The electric field gradient at O10 in orotic acid from energy bounds alone

Orotic acid, C₅H₄N₂O₄, has the SMILES OC(=O)c1cc(=O)[nH]c(=O)[nH]1, whose order numbers its heavy atoms. It is held planar, with these (y, z) in Å: O1 (−1.10, 2.59), C2 (0.16, 2.10), O3 (1.15, 2.78), C4 (0.16, 0.60), C5 (1.32, −0.09), C6 (1.31, −1.55), O7 (2.29, −2.28), N8 (0, −2.10), C9 (−1.21, −1.42), O10 (−2.30, −1.97), N11 (−1.06, −0.04), H on O1 (−1.02, 3.56). The other hydrogens lie on the outer bisectors, with C–H = 1.09 Å and N–H = 1.01 Å. Ĥ is the Coulomb Hamiltonian of 10 of its 14 valence π electrons (70 electrons in all are frozen) in 8 orbitals: π₃² π₄² π₅² π₆² π₇² of Hartree–Fock (RHF) in 6-31G, and the lowest 3 of the 4 virtual π combinations closest to the STO-3G space. Its rounded integrals define a finite-basis problem, not the continuum one. Energies are in mEh, with totals counted from E(RHF) = −599.793 Eh. The Fock levels are π₃ −585, π₄ −549 (36% on O1), π₅ −525 (33% on O3), π₆ −439 (46% on N8), π₇ −380 (37% on C5), π₈ 86, π₉ 205 (33% on C9) and π₁₀ 234 (31% on C2). Percentages are uncertified weights of orbitals on atoms and, below, of vectors in excitations i → a of the RHF determinant (only the largest are listed).

ψ is the lowest of 1176 ¹A′ states (in Cs), and A is the electric field gradient at O10, Σq(3x² − r²)/r⁵ over all other charges q, about that nucleus (in a.u.). Operators are projected on these states. Enclose ⟨A⟩ in ψ from the concavity of the lowest energy of Ĥ + λA, using a sharp floor under the second level and these trial states, found anew at each λ in fixed orbitals: configuration interaction truncated by excitation rank. Bounds are rounded outwards. Widths are taken from the printed bounds; other table entries, intermediate steps and diagnostics use unrounded values.

As exceptions, the worked example's bounds on ⟨A⟩, its δ, each λ* and ratios quoted in the text come from the printed numbers. The Ritz bound U is rounded up, and Temple's L down.

Shell by shell, RHF gives 4.6336 (nuclei and frozen electrons) − 2×0.2676 (π₃) − 2×0.2636 (π₄) − 2×0.3634 (π₅) − 2×0.8691 (π₆) − 2×0.3213 (π₇) ≈ 0.46. A's spectrum lies between A₋ = −2.12 and A₊ = 4.7. With ψ as a trial state, the lowest ¹A′ level of Ĥ + λ(A − 0.5) obeys E₀(λ) ≤ E₀(0) + λ(⟨A⟩ − 0.5). So ⟨A⟩ is enclosed by a Ritz bound U ≥ E₀(0) and Temple's L = E − σ²/(β − E) ≤ E₀(±λ), where E and σ are a trial state's mean energy and spread. β is the second level (at λ = 0, 86% π₇ → π₈) rounded down, and is proved by an untimed Cholesky factorization after lifting the lowest state. λ is in mEh per a.u.

CISDT (466 functions) has U = −47.82. At λ = 20, L = −50.708 − 47.705²/(237 + 50.708) ≈ −58.62, so ⟨A⟩ ≥ 0.5 + (−58.62 + 47.82)/20 ≈ −0.1. At λ = −50, L = −72.938 − 49.736²/(191 + 72.938) ≈ −82.32, so ⟨A⟩ ≤ 0.5 + (−47.82 + 82.32)/50 ≈ 1.2.
λ | E | σ | β | L | ⟨A⟩
−200 | −372.07 | 51.8 | −156 | −384.51 | ≤ 2.2
−100 | −139.58 | 38.9 | 107 | −145.74 | ≤ 1.5
−50 | −72.94 | 49.7 | 191 | −82.32 | ≤ 1.2
−20 | −52.46 | 51.7 | 224 | −62.15 | ≤ 1.3
−10 | −49.21 | 51.4 | 231 | −58.63 | ≤ 1.6
0 | −47.83 | 50.5 | 236 | −56.82 | –
5 | −47.84 | 49.9 | 237 | −56.59 | ≥ −1.3
10 | −48.33 | 49.2 | 238 | −56.80 | ≥ −0.4
20 | −50.71 | 47.7 | 237 | −58.62 | ≥ −0.1
50 | −68.78 | 43.2 | 221 | −75.22 | ≥ −0.1
100 | −130.01 | 45.4 | 157 | −137.18 | ≥ −0.4

Summed over excited states, the uncertified curvature −E₀″(0) is χ = 2×0.538²/374 (51% π₇ → π₉) + 2×0.655²/403 (63% π₅ → π₈) + 2×1.14²/410 (57% π₆ → π₉) + 2×0.835²/548 (41% π₅ → π₁₀) + … ≈ 0.0186. If the uncertainty δ = U − L(0) = 9.00 and χ stayed constant, ±λ would give a width of 2δ/λ + χλ, which is least, 1.2, at λ* = √(18.00/0.0186) ≈ 31. Of the actual 1.3, rounding aside, about 52% comes from curvature, 40% from the errors of L and the rest from the error of U.

For each trial space, trying round λ in a range set by λ*, the excitation gap and A's spread, and with the width in units of 0.0876, the distance from RHF's 0.4635 to the uncertified true 0.5511:
trial | dimension | ms each | δ | λ* | best λ tried | lower | upper | width
RHF | 1 | <0.1 | 190 | 140 | ±50 | A₋ | A₊ | 78
CISD | 136 | 1 | 10 | 33 | ±20 | −0.2 | 1.4 | 18
CISDT | 466 | 10 | 9.0 | 31 | 20, −50 | −0.1 | 1.2 | 15
CISDTQ | 901 | 68 | 0.14 | 3.9 | ±5 | 0.47 | 0.63 | 1.8
CISDTQ5 | 1126 | 140 | 0.085 | 3.0 | ±2 | 0.49 | 0.62 | 1.5

From CISDT to CISDTQ5, δ shrinks 110-fold and the width 10-fold. The RHF value, 0.463, is first excluded by CISDTQ, and CISDTQ5 proves that correlation in this space raises ⟨A⟩ by 0.02 to 0.16 a.u. ⟨A⟩ is positive, as CISDTQ is the first to prove. Of the uncertified shift, 0.0876, changes of occupation (chiefly π₅ −0.025, π₇ −0.036, π₈ +0.056, π₉ +0.034 and π₁₀ +0.027) supply 0.0082. The other 0.0794 is off-diagonal, A_pq times the density matrix, with its largest terms from π₃–π₉ (2×0.487×0.0308 ≈ 0.030), π₆–π₁₀ (2×0.595×0.0122 ≈ 0.015) and π₄–π₉ (2×0.483×0.0120 ≈ 0.012).